A ladder of bounds on the lowest ¹A₁, ³B₂ and ¹B₂ levels of Be₂H⁷⁺ (isosceles triangle with apex angle 120°, R = 0.5 bohr)

Two electrons move in the continuum around fixed nuclei: Be(1) and Be(2) are each a distance R from H, at an angle of 120°, where R = 0.5. In atomic units Ĥ = h₁ + h₂ + 1/r₁₂, with h = −∇²/2 − 4/r_Be(1) − 1/r_H − 4/r_Be(2). Energies omit the nuclear repulsion, 2·4/0.5 + 16/0.866 ≈ 34.48. The point group is C2v, with Be(1) at (0, 0.43, −0.03), H at (0, 0, 0.22) and Be(2) at (0, −0.43, −0.03). In each of the sectors ¹A₁ (totally symmetric), ³B₂ (transforming like y) and ¹B₂, the levels are E₀ ≤ E₁ ≤ …, with each multiplet counted once. Enclose E₀.

Bounds are rounded outwards (lower ones and ρ down, upper ones up). Percentage gaps come from the printed numbers.

The simplest bound unites the centres. With the hydrogen-like g_A = −∇²/2 − 9/r_A, h = (4/9)g_Be(1) + (1/9)g_H + (4/9)g_Be(2), so dropping the repulsion and filling each g's shells gives at least −81 for singlets (1s²) and −50.625 for triplets (1s 2s). The states of h below −2.06 are counted by the eigenvalues above 1 of its Birman–Schwinger kernel. Expanding that in 1950 Sturmians, with a bound on the rest, shows that eigenvalue number 30 is at most 0.96, so there are only 29: 12×a₁ + 7×b₂ + 7×b₁ + 3×a₂. Gaussian orbitals |i⟩ approximate those, and 3×a₁ + 2×b₂ + a₂ + b₁ more allow for correlation. Bounds on their residuals prove h ≥ Σ eᵢ|i⟩⟨i| − 2.06(1 − P), where P projects on all 36. These are the main ones used below, with their radius about the centre of charge, their mean inverse distance from each kind of centre (which shows where they sit) and their e:

orbital | √⟨r²⟩ | ⟨1/r_Be(1)⟩ | ⟨1/r_H⟩ | e
1a₁ | 0.504 | 2.61 | 2.40 | −15.900
1b₂ | 0.599 | 2.83 | 1.82 | −13.022
2a₁ | 0.830 | 1.37 | 1.77 | −7.504
3a₁ | 1.2 | 1.14 | 1.27 | −5.966
2b₂ | 1.4 | 1.01 | 0.88 | −4.832
3b₂ | 1.2 | 1.03 | 1.00 | −4.646

¹A₁ has 15·16/2 (a₁⊗a₁) + 9·10/2 (b₂⊗b₂) + 8·9/2 (b₁⊗b₁) + 4·5/2 (a₂⊗a₂) = 211 configurations. ³B₂ has 15·9 (a₁⊗b₂) + 8·4 (b₁⊗a₂) = 167 configurations. ¹B₂ has 15·9 (a₁⊗b₂) + 8·4 (b₁⊗a₂) = 167 configurations. Without repulsion a configuration has its bare energy, the sum of its e. A state with an electron outside P is only known to lie above −15.900 − 2.06 = −17.960, a ceiling on every bound from these orbitals. Bazley's projection restores part of the repulsion: by Cauchy–Schwarz, 1/r₁₂ is at least the operator that is (Q r₁₂ Q)⁻¹ on a set Q of configurations and 0 elsewhere, so that replacement lowers every level.

Alone in Q, a configuration is lifted by 1/⟨r₁₂⟩, which is less than its true ⟨1/r₁₂⟩, while the others stay at their bare energies. The lowest few are:

sector | configuration | bare | ⟨r₁₂⟩ | bare + 1/⟨r₁₂⟩ | ⟨1/r₁₂⟩
¹A₁ | (1a₁)² | −15.900 − 15.900 = −31.800 | 0.6484 | −30.26 | 2.06
¹A₁ | (1b₂)² | −13.022 − 13.022 = −26.044 | 0.7535 | −24.72 | 1.98
¹A₁ | 1a₁ 2a₁ | −15.900 − 7.504 = −23.404 | 0.8427 | −22.22 | 1.54
¹A₁ | 1a₁ 3a₁ | −15.900 − 5.966 = −21.866 | 1.161 | −21.00 | 1.23
³B₂ | 1a₁ 1b₂ | −15.900 − 13.022 = −28.922 | 0.9088 | −27.82 | 1.23
³B₂ | 1a₁ 2b₂ | −15.900 − 4.832 = −20.732 | 1.427 | −20.03 | 0.836
³B₂ | 1a₁ 3b₂ | −15.900 − 4.646 = −20.546 | 1.246 | −19.74 | 0.959
³B₂ | 1b₂ 2a₁ | −13.022 − 7.504 = −20.526 | 0.9634 | −19.49 | 1.22
¹B₂ | 1a₁ 1b₂ | −15.900 − 13.022 = −28.922 | 0.5084 | −26.96 | 2.65
¹B₂ | 1a₁ 2b₂ | −15.900 − 4.832 = −20.732 | 1.419 | −20.03 | 0.940
¹B₂ | 1a₁ 3b₂ | −15.900 − 4.646 = −20.546 | 1.236 | −19.74 | 1.04
¹B₂ | 1b₂ 2a₁ | −13.022 − 7.504 = −20.526 | 0.9400 | −19.46 | 1.36

With Q made of all configurations of the lowest orbitals (35 s in all), each sector's first two levels are bounded as follows:

orbitals | size of Q in ¹A₁ | E₀ ≥ | E₁ ≥ | size of Q in ³B₂ | E₀ ≥ | E₁ ≥ | size of Q in ¹B₂ | E₀ ≥ | E₁ ≥
1 | 1 | −30.258 | −26.044 | 0 | −28.922 | −20.732 | 0 | −28.922 | −20.732
2 | 2 | −30.156 | −24.563 | 1 | −27.822 | −20.732 | 1 | −26.956 | −20.732
3 | 4 | −30.148 | −24.559 | 2 | −27.821 | −20.732 | 2 | −26.953 | −20.732
4 | 5 | −30.141 | −24.558 | 2 | −27.821 | −20.732 | 2 | −26.953 | −20.732
6 | 12 | −30.102 | −24.501 | 4 | −27.784 | −20.732 | 4 | −26.907 | −20.732
9 | 18 | −30.094 | −24.468 | 13 | −27.775 | −20.016 | 13 | −26.857 | −19.992
13 | 34 | −30.088 | −24.467 | 21 | −27.775 | −20.015 | 21 | −26.856 | −19.992
29 | 140 | −30.073 | −24.440 | 105 | −27.764 | −19.990 | 105 | −26.827 | −19.964
32 | 175 | −30.018 | −24.364 | 133 | −27.739 | −19.980 | 133 | −26.759 | −19.952
36 | 211 | −29.973 | −24.282 | 167 | −27.720 | −19.947 | 167 | −26.630 | −19.900

For a normalized ψ of K symmetrized correlated Gaussians, λ = ⟨Ĥ⟩ is an upper bound and r = (Ĥ − λ)ψ is the residual. If λ < ρ ≤ E₁, then (Ĥ − E₀)(Ĥ − ρ) ≥ 0, which gives Temple's E₀ ≥ λ − ‖r‖²/(ρ − λ). Even with half its kinetic energy, h is certified to stay above −24. So with T the electrons' kinetic energy and any s > 0, Ĥ + c ≥ (T + s)/2 for c = 48 + s/2. Dividing the product by Ĥ + c discounts the residual's short wavelengths, and gives the weighted bound E₀ ≥ λ − μ(ρ + c)/(ρ − λ) for a certified μ ≥ 2⟨r|(T + s)⁻¹|r⟩. Both norms are rounded up far enough to cover the rounding of λ.

¹A₁ has ρ = −24.282, s = 10 and c = 53:

K | λ | ‖r‖² | μ | Temple's bound | weighted bound | seconds
4 | −29.672 | 84.5 | 0.398 | −45.4 | −31.793 | 0.3
8 | −29.827 | 56.4 | 0.100 | −40.0 | −30.345 | 0.5
16 | −29.862 | 26.2 | 0.0216 | −34.56 | −29.974 | 1.1
32 | −29.8694 | 13.4 | 0.00294 | −32.27 | −29.8846 | 2.9
64 | −29.87049 | 5.05 | 0.000275 | −30.775 | −29.87191 | 8.3
128 | −29.870583 | 1.96 | 2.84×10⁻⁵ | −30.222 | −29.870729 | 25
256 | −29.8705917 | 1.11 | 4.43×10⁻⁶ | −30.070 | −29.8706145 | 90

In the last row ρ − λ = 5.5885917, so the weighted bound subtracts 4.43×10⁻⁶·28.718/5.5885917 ≤ 0.0000228.

³B₂ has ρ = −19.947, s = 10 and c = 53:

K | λ | ‖r‖² | μ | Temple's bound | weighted bound | seconds
4 | −27.570 | 88.4 | 0.238 | −39.2 | −28.602 | 0.3
8 | −27.667 | 65.4 | 0.0690 | −36.14 | −27.963 | 0.6
16 | −27.6912 | 26.4 | 0.0104 | −31.11 | −27.7356 | 1.2
32 | −27.69502 | 10.6 | 0.00152 | −29.07 | −27.70151 | 2.8
64 | −27.695543 | 3.58 | 0.000126 | −28.158 | −27.696081 | 7.8
128 | −27.6955818 | 1.57 | 1.43×10⁻⁵ | −27.899 | −27.6956428 | 25
256 | −27.6955857 | 1.11 | 2.77×10⁻⁶ | −27.839 | −27.6955976 | 89

In the last row ρ − λ = 7.7485857, so the weighted bound subtracts 2.77×10⁻⁶·33.053/7.7485857 ≤ 0.0000119.

¹B₂ has ρ = −19.9, s = 10 and c = 53:

K | λ | ‖r‖² | μ | Temple's bound | weighted bound | seconds
4 | −26.260 | 89.5 | 0.255 | −40.4 | −27.588 | 0.3
8 | −26.350 | 61.0 | 0.0930 | −35.81 | −26.828 | 0.6
16 | −26.3827 | 27.6 | 0.0194 | −30.65 | −26.4818 | 1.3
32 | −26.3896 | 10.9 | 0.00262 | −28.07 | −26.4030 | 2.7
64 | −26.39060 | 4.79 | 0.000266 | −27.129 | −26.39196 | 7.6
128 | −26.390690 | 2.39 | 2.68×10⁻⁵ | −26.759 | −26.390827 | 24
256 | −26.3906983 | 1.06 | 4.18×10⁻⁶ | −26.555 | −26.3907197 | 89

In the last row ρ − λ = 6.4906983, so the weighted bound subtracts 4.18×10⁻⁶·33.1/6.4906983 ≤ 0.0000214.

Here are the lower bounds together. In brackets is each one's gap to the best upper bound, relative to the ionization energy (the ion's ground energy, from a separate trial function, less this level's upper bound: −15.895 + 29.870 = 13.975 for ¹A₁, −15.895 + 27.695 = 11.800 for ³B₂, −15.895 + 26.390 = 10.495 for ¹B₂).

method | ¹A₁ | ³B₂ | ¹B₂
united centres | −81 (366%) | −50.625 (194%) | −81 (520%)
bare | −31.800 (14%) | −28.922 (10%) | −28.922 (24%)
Bazley, one configuration | −30.258 (2.8%) | −27.822 (1.1%) | −26.956 (5.4%)
Bazley, 36 orbitals | −29.973 (0.73%) | −27.720 (0.21%) | −26.630 (2.3%)
Temple | −30.070 (1.4%) | −27.839 (1.2%) | −26.555 (1.6%)
weighted | −29.8706145 (0.00016%) | −27.6955976 (0.00010%) | −26.3907197 (0.00020%)
E₀ ∈ | [−29.8706145, −29.8705917] | [−27.6955976, −27.6955857] | [−26.3907197, −26.3906983]

³B₂ − ¹A₁ is in [2.1749941, 2.1750288], and the first row whose bound on ³B₂ proves that order is "bare". ¹B₂ − ¹A₁ is in [3.4798720, 3.4799162], and the first row whose bound on ¹B₂ proves that order is "bare". Adding at least 34.475 for the centres puts ¹A₁ above 4.604, at least 20.604 above separated ground-state Be³⁺ + Be³⁺ + H⁺ (−8 − 8 = −16). Adding at least 34.475 for the centres puts ³B₂ above 6.779, at least 22.779 above separated ground-state Be³⁺ + Be³⁺ + H⁺. The lowest triplet is ³B₂, as the same methods give ³A₁ ≥ −22.242, ³B₁ ≥ −22.029 and ³A₂ ≥ −19.656. The last trial functions have these means, which are not bounds (Σ runs over the electrons, and equivalent centres are averaged):

state | kinetic energy | r₁₂ | 1/r₁₂ | Σ1/r_Be(1) | Σ1/r_H
¹A₁ | 14.293 | 0.719 | 1.795 | 5.159 | 4.690
³B₂ | 18.599 | 0.929 | 1.201 | 5.418 | 4.154
¹B₂ | 16.948 | 0.559 | 2.392 | 5.192 | 4.193